Stability against breakup of charges (+4, −1, −1, −1, −1) of masses (3, 1, 1, 1, 1) in a plane

Five point charges move in a continuous plane, with H = Σ pᵢ²/2mᵢ + Σᵢ<ⱼ qᵢqⱼ/rᵢⱼ and ħ = 1. Particles 1 to 5 have charges +4, −1, −1, −1, −1 and masses 3, 1, 1, 1, 1. E is the bottom of the spectrum, at zero total momentum. No exclusion principle is imposed, as if identical particles were bosons or all had different internal states. Labels such as 12 name groups of particles. Is there a bound state, and by how much?

All bounds are rounded outwards (lower ones down, upper ones up). Percentages come from the printed numbers and, except the first trial function's, are rounded down.

By the HVZ theorem the continuum starts at the lowest breakup into two fragments. A trial energy proves binding only against lower bounds on those. A fragment with no attraction counts as 0, and a pair with attraction −g/r and ν = 1/mᵢ + 1/mⱼ has −2g²/ν. Triples are bounded below by a verified local energy (Barta) or by their pairs, and quadruples by a splitting into triples. Upper bounds come from Gaussians or from their own breakups. Rounded outwards:
12, 13, 14, 15: g = 4, ν = 4/3, energy −24
123, 124, 125, 134, 135, 145: [−41.657, −41.546], at least 73% below its pair 12
1234, 1235, 1245, 1345: [−54.094, −53.364]

The breakups, up to symmetry, are:
fragments | their charges | energy
1234 + 5 | +1, −1 | [−54.094, −53.364]
123 + 45 | +2, −2 | [−41.657, −41.546]
234 + 15 | −3, +3 | −24
2345 + 1 | −4, +4 | 0
The lowest is 1234 + 5. If the lowest breakup has oppositely charged fragments, their 1/r tail binds them. Here every breakup is of that type. So the system is bound whatever a trial function gives.

A first trial function is exp(−Σ aᵢⱼrᵢⱼ²), with a₁₂ = a₁₃ = a₁₄ = a₁₅ = 7.6 and the rest zero. Its kinetic energy is Σaν ≈ (4 × 7.6 × 4/3) ≈ 40.5. Each ⟨1/r⟩ is √(2π/Ω), where Ω is the pair's resistance in a network of conductances aᵢⱼ: Ω₁₂ = Ω₁₃ = Ω₁₄ = Ω₁₅ = 0.1316, Ω₂₃ = Ω₂₄ = Ω₂₅ = Ω₃₄ = Ω₃₅ = Ω₄₅ = 0.2632. The potential energy is −16 × 6.910 + 6 × 4.886 ≈ −81.2. The total, about −40.7, is 25% short of −54.094.

Sums of such Gaussians, symmetrized and with every aᵢⱼ locally optimized as a random search adds terms, under a growing cap on their widths, give in ball arithmetic the upper bounds U. Margins are relative, and rounded down.
Gaussians | U | margin below −54.094 | below −53.364 (no proof) | seconds
1 | −53.0 | −2.03% | −0.683% | 0.03
4 | −59.6 | 10.1% | 11.6% | 0.2
12 | −60.2 | 11.2% | 12.8% | 1.0
35 | −60.321 | 11.5% | 13.0% | 3.7
100 | −60.326 | 11.5% | 13.0% | 17
300 | −60.326 | 11.5% | 13.0% | 80

U first passes −54.094 with four Gaussians. The system is bound, by at least 6.23. A separate splitting of H into triples gives E ≥ −62.62, so the binding energy is at most 9.26.

In the last trial state (⟨1/r⟩ is rounded so as to raise the energy, and ⟨r⟩ is uncertified):
pairs | qᵢqⱼ | ⟨1/r⟩ | ⟨r⟩ | ⟨r⟩ of the pair alone
12, 13, 14, 15 | −4 | 9.4745 | 0.231 | 0.167
23, 24, 25, 34, 35, 45 | +1 | 5.1568 | 0.340 | –